A moment hierarchy for Cr₁₇ as a ring of 17 with second-neighbour bonds

All 17 sites are Cr³⁺ (s = 3/2). H = Σ J Sᵢ·Sⱼ over 34 bonds (model values, cm⁻¹):
J = 12 on 1–3, 1–16, 2–4, 2–17, 3–5, 4–6, 5–7, 6–8, 7–9, 8–10, 9–11, 10–12, 11–13, 12–14, 13–15, 14–16, 15–17
J = 10 on the path 1–2–…–17, 1–17
It has 1.7×10¹⁰ states and 34 site symmetries. Enclose its ground-state energy E₀.

Bounds are rounded outwards (lower ones down, upper ones up), and μ is rounded up. Gaps and percentages come from the printed bounds.

Luttinger–Tisza. The matrix J has det(x − J) = (x − 44)(x⁸ + 22x⁷ − 1348x⁶ − 39408x⁵ + 94800x⁴ + 9626560x³ + 62587520x² − 14267392x − 616696064)². Its lowest eigenvalue is about −25.878 (2-fold), so J + μ ⪰ 0 for μ = 25.88. Then H + ½Σ μSᵢ² is a sum of squares, and E₀ ≥ −½Σ μ s(s+1) = −½(17×25.88×3.75) ≥ −824.93. With s² instead, unentangled states have ⟨H⟩ ≥ −494.96.

Or split H into solvable pieces and their symmetry images, and add up the minima. S(A) sums the spins on the sites A:
  3.5 S₁·S(3,16) ≥ −3.5×(3/2)×(3 + 1) = −21 [17 images]
  2.5 S(1,2,3)² ≥ 2.5×(1/2)×(3/2) = 1.875 [17 images]
Pairs in several pieces get their full J: 2×5 = 10 on 1–2; 5 + 2×3.5 = 12 on 1–3 (and pairs equivalent by symmetry). Subtract the squares' s(s+1) terms, 127.5×3.75 = 478.125. So E₀ ≥ −17×21 + 17×1.875 − 478.125 = −803.25. Luttinger–Tisza's optimum would make 3.5 S₁·S(3,16) ≈ −22.3, below its minimum.

Matrix-product states of spin 1/2 keeping 10, 30, 100 and 300 multiplets (22 s) certify E₀ ≤ −578.84, −604.61, −610.45 and −611.01. From below, minimize ⟨H⟩ over moments that obey ⟨O†O⟩ ≥ 0 for O in a growing span of operators, and two commutator conditions that any ground state meets. Quadratics are Sᵢ·Sⱼ, Sᵢ×Sⱼ and the symmetric traceless tensors SᵢᵃSⱼᵇ (also with i = j). Gaps are relative to the best trial energy, −611.01:
  the identity and the 17 spins, which is Luttinger–Tisza with the best μ (8 moments, <0.1 s): E₀ ≥ −824.88, gap 35%
  + quadratics on the 34 bonds (94 moments, 0.1 s): E₀ ≥ −639.51, gap 4.7%
  + quadratics on 68 pairs within distance 2 (225 moments, 0.2 s): E₀ ≥ −635.44, gap 4.0%
  + quadratics on all 136 pairs (332 moments, 0.7 s): E₀ ≥ −631.02, gap 3.3%
  + ⟨[H, Sᵢ·Sⱼ×Sₖ]⟩ = 0 (332 moments, 0.5 s): E₀ ≥ −630.52, gap 3.2%
  + ⟨[O†, [H, O]]⟩ ≥ 0 (332 moments, 2 s): E₀ ≥ −627.08, gap 2.6%
  + Sᵢ(Sⱼ·Sₖ) and Sᵢ·Sⱼ×Sₖ on connected sites (1478 moments, 9 s): E₀ ≥ −618.45, gap 1.2%
So −36.380 ≤ E₀/17 ≤ −35.941. Entanglement gains at least −494.96 + 611.01 = 116.05 cm⁻¹, and the enclosure's width, 7.44, is 6.4% of that.

The quadratics gain 193.86 in reaching −631.02. That bound falls to −649.14 (9% of the gain lost) without Sᵢ·Sⱼ, falls to −745.96 (59% of the gain lost) without Sᵢ×Sⱼ and falls to −631.23 (under 1% of the gain lost) without the tensors.

Uncertified mean ⟨Sᵢ·Sⱼ⟩ in the last relaxation (trial state in brackets), for 119 of the 136 pairs:
  distance 1: −0.69 (−0.71) on 17 pairs like 1–2, −2.45 (−2.41) on 17 pairs like 1–3
  distance 2: 1.39 (1.42) on 17 pairs like 1–4, 0.99 (0.95) on 17 pairs like 1–5
  distance 3: −1.70 (−1.72) on 17 pairs like 1–6, 0.03 (0.07) on 17 pairs like 1–7
  distance 4: 1.47 (1.51) on 17 pairs like 1–8
The pieces' gap of 31% arises as the trial state's unrounded correlations give 3.5 S₁·S(3,16) ≈ −16.8 against −21 and 2.5 S(1,2,3)² ≈ 9.0 against 1.875.

With ⟨H⟩ at most the trial energy, quadratics and commutators certify that in any ground state ⟨Sᵢ·Sⱼ⟩, averaged over the 17 pairs like 1–2, is in [−0.95, −0.38], out of [−3.75, 2.25]. Likewise S(S+1) ≤ 8.1, so the total spin is at most 3/2.